Saturation field of competing exchange on a bond-depleted triangular lattice, J = (−1, 1, 1)

Spins 1/2 sit on an infinite triangular lattice with 4/9 of its bonds removed. Its 2D cell has three sites (A, B1, B2), and B1(1,0) is B1 shifted by (1,0) cells. Each cell's five bonds form three symmetry classes:
class 1, J₁ = −1: A–B1, A–B2 (making three-site paths)
class 2, J₂ = 1: A–B1(1,0), A–B2(0,−1) (making three-site paths)
class 3, J₃ = 1: B1–B2 (making dimers)
H = Σ J Sᵢ·Sⱼ − h Σ Sᶻᵢ counts each bond once, with ħ = 1. Bound h*, the least h at which the fully polarized state is a ground state.

Bounds are rounded outwards (lower ones down, upper ones up), and a tiny safety margin can shift even round values. Gaps and percentages come from the printed bounds.

Let p₁, p₂, p₃ average the singlet projector Π = 1/4 − S·S by class, and n average ν = 1/2 − Sᶻ. A cell's energy exceeds the polarized state's by 2p₁ − 2p₂ − p₃ + 3hn. Since 0 ≤ Πᵢⱼ ≤ νᵢ + νⱼ, and the antiferromagnetic couplings sum to 2 at A and 2 at B1, h* ≤ 2.

Give a magnon, or one flipped spin, the amplitudes u = 4, −3, 6 on A, B1, B2, changing sign with each step along the second axis. A bond's Π is then (Δu)²/2, and by class Σ(Δu)² is 2² + 7² = 53, 7² + 10² = 149 and 81. So h* ≥ (−53 + 149 + 81)/(2 × 61) = 177/122 > 1.450.

Each of these optimized states lies below the polarized one for h under its entry, by interval arithmetic.
state | h* ≥
one magnon, with Bloch phases (120°, 120°) per cell | 1.499
nine unentangled spins, repeated by (1,2) (1,−1), with n = 0.07 | 1.401
one 15-site cluster, repeated by (2,−1) (1,−3), with n = 0.19 | 1.407
one 15-site cluster joined by one 4-site gate, repeated by (2,−1) (1,−3), with n = 0.20 | 1.417
A search for compact bound states of two, three or four magnons found none that beats one magnon.

Spread the coefficients of 2p₁ − 2p₂ − p₃ + 3hn over a cluster to make an operator W, perhaps with added terms whose weights cancel over equivalent places. If W ≥ 0, then summing its symmetry copies shows that no state lies below the polarized one, so h* ≤ h. Here are six of 50 clusters tried with tuned weights, each the best trade-off of bound and simplicity in its size range, except V, picked as a weaker contrast:
I, B1 with its three neighbours and two further sites: B1, B2, A, A(−1,0), B2(−1,0), A(0,1)
II, B1 with its three neighbours and four further sites: B1, B2, A, A(−1,0), B2(−1,0), B1(−1,0), A(0,1), B2(−1,−1)
III, A with two of its four neighbours and seven further sites: A, B1(1,0), B2(0,−1), A(1,0), A(0,−1), B1(1,−1), B2(1,−1), A(1,−1), B1(0,−1), B2(1,0)
IV, A with its four neighbours and seven further sites: A, B1(1,0), B2(0,−1), A(1,0), A(0,−1), B1(1,−1), B2(1,−1), A(1,−1), B1, B2, B1(0,−1), B2(1,0)
V, a 7-site ring with three of its seven neighbours and two further sites: A, B1, A(−1,0), B2(−1,−1), A(−1,−1), B1(0,−1), B2(0,−1), A(0,−1), B1(1,0), B2(−1,−2), A(1,0), A(−1,−2)
VI, a triangle with its four neighbours and seven further sites: A, B1, B2, A(−1,0), A(0,1), B1(0,1), B2(−1,0), A(−1,1), B1(1,0), B2(0,−1), B1(−1,0), B2(0,1), B1(1,1), B2(−1,−1)
The table has the best h at which a search by Newton's method certified each, to 0.001, with the number of free weights in brackets.
cluster | sites | equal weights | tuned weights | added pair terms | added three-site terms | gap relative to 1.499 | seconds
I | 6 | 2.594 | 1.573 (7) | 1.572 (17) | 1.572 (35) | 4.9% | 1
II | 8 | 2.280 | 1.565 (12) | 1.560 (34) | 1.560 (73) | 4.1% | 3
III | 10 | 2.800 | 1.563 (8) | 1.560 (20) | 1.559 (36) | 4.0% | 6
IV | 12 | 2.585 | 1.560 (11) | 1.552 (39) | not run | 3.5% | 13
V | 12 | 3.258 | 1.573 (9) | 1.554 (29) | not run | 3.7% | 31
VI | 14 | 1.853 | 1.549 (12) | 1.539 (52) | not run | 2.7% | 44

At h = 1.57, number the sites of III from 1 to 10 and share out these weights evenly:
Π, class 1, total 2: 0.39 over 2–4, 3–5; 0.3 over 4–10, 5–9; 1.31 over 6–8, 7–8
Π, class 2, total −2: −0.32 over 1–2, 1–3; −1.68 over 4–7, 5–6
Π, class 3, total −1: −0.37 over 2–10, 3–9; −0.63 over 6–7
ν, A sites, total 1.57: 0.3 over 1; 1.49 over 4, 5; −0.22 over 8
ν, B sites, total 3.14: 0.53 over 2, 3; 2.37 over 6, 7; 0.24 over 9, 10
With 1 to 6 flipped spins, W's lowest levels are 0.0039, 0.0054, 0.0024, 0.039, 0.18, 0.33, and no other sector of flipped spins goes below the least of them. Interval Cholesky factorization proves W ≥ 0.0024 outside the polarized state, where it vanishes, so h* ≤ 1.57. The table's 1.563 comes from a separate certificate at that h, with the weights tuned to seven decimals.

The best upper bound is the table's entry for VI with added pair terms, whose certificate isn't printed. So 1.499 ≤ h* ≤ 1.539. Cluster VI closes 92% of the distance from 2 to 1.499. No state tried beats the single magnon's 1.499, but the bounds leave room for one.